13 particles with the screened vortex repulsion K₀(2r) in a periodic 2D cell

13 identical classical particles lie in a periodic cell of area 13, which is a 60° rhombus. They and their images interact by v(r) = K₀(2r). Enclose e₀, the least value of the energy per particle e.

Bounds, including the one on the difference from the infinite crystal, are rounded outwards (lower ones down, upper ones up). Gaps come from the printed bounds.

The edges are 3.874, 3.874, and the wave exp(2πik·x) with indices (n₁ n₂) has k² = q/11.258, where q = n₁² + n₂² − n₁n₂. Take Ewald's split v = s + w with s = ∫ exp(−τr²) exp(−1/τ) dτ/(2τ) over τ > π, and let a hat denote the Fourier transform. Then e = b + ½ Σ s(r) + ½ Σ m ŵ(k). The first sum is over a particle's partners and images, averaged over particles, and the second over k ≠ 0, with m = |Σ exp(2πik·x)|²/169. The constant is b = [ŵ(0) − w(0)]/2 = 0.3557348741. Both sums are nonnegative, so e₀ ≥ 0.3557.

A Bravais lattice fits if its reciprocal basis has integer indices with determinant ±13. The best found are:
basis | q | first three r (partners) | ½ Σ s | ½ Σ m ŵ | e, at most
(1 4) (4 3) | 13, 13 | 1.075 (6), 1.861 (6), 2.149 (6) | 0.0068520850 | 0.0073513677 | 0.369938327
(1 3) (5 2) | 7, 19 | 0.789 (2), 1.299 (2), 1.366 (2) | 0.0210 | 0.0232 | 0.4000
(1 2) (7 1) | 3, 43 | 0.516 (2), 1.032 (2), 1.549 (2) | 0.122 | 0.140 | 0.618
(1 0) (7 13) | 1, 127 | 0.298 (2), 0.596 (2), 0.894 (2) | 0.493 | 0.555 | 1.41
None of 304 numerical descents beats the first.

Following Delsarte and Yudin, move a function g(x) = Σ g_k cos(2πk·x)/13 from the first sum to the second. Both stay nonnegative if g lies below s summed over images and g_k ≥ −ŵ(k), and the bound rises by [g₀ − g(0)]/2. Linear programs find g, and Taylor bounds on boxes prove the inequality. Gaps are relative to the 0.0142 between b and the upper bound. Unused waves have g_k = 0, so their ½ Σ m ŵ is dropped, which is listed for the best trial on the same scale. The relaxed (dual) optimum can give an unused wave an impossible m ≤ −0.002, and the first with k² < 5.5 is named.
q up to | waves | lower bound | gap | dropped | violated | seconds
3 | 12 | 0.3573 | 89% | 52% | m(2 2) = −0.35 | 0.1
7 | 30 | 0.36215 | 55% | 52% | m(3 3) = −0.14 | 0.2
12 | 42 | 0.36257 | 52% | 52% | – | 0.1
25 | 90 | 0.36993644 | 0.013% | under 0.1% | – | 0.5 (second of two passes)
37 | 138 | 0.36993644 | 0.013% | under 0.1% | – | 0.1
52 | 198 | 0.369938313 | 9.9×10⁻⁵% | under 0.1% | – | 0.2 (second of two passes)
So 0.369938313 ≤ e₀ ≤ 0.369938327. The smallest gaps also reflect the solver's tolerance, which tightens from row to row.

Some waves of the best certificate, with m averaged over those related by symmetry (uncertified; 0 means zero within the solvers' tolerance):
indices | number | q | k | ŵ | ŵ + g_k | m, relaxed | m, trial
(1 1) | 6 | 1 | 0.298 | 0.461 | 0.464 | 0 | 0
(2 1) | 6 | 3 | 0.516 | 0.136 | 0.131 | 0 | 0
(2 2) | 6 | 4 | 0.596 | 0.0830 | 0.0745 | 0 | 0
(3 2) | 12 | 7 | 0.789 | 0.0227 | 0.0135 | 0 | 0
(3 3) | 6 | 9 | 0.894 | 0.0104 | 0.00287 | 0 | 0
(4 2) | 6 | 12 | 1.032 | 0.00348 | 6.2×10⁻⁷ | 0 | 0
(4 3) | 12 | 13 | 1.075 | 0.00245 | 0 | 0.50 | 0.50
(4 4) | 6 | 16 | 1.192 | 0.000875 | 7.6×10⁻⁶ | 0 | 0
(5 3) | 12 | 19 | 1.299 | 0.000322 | 1.8×10⁻⁶ | 0 | 0

The infinite triangular crystal has e = 0.369938327. The trial matches that, and nothing in this cell is more than 1.4×10⁻⁸ lower.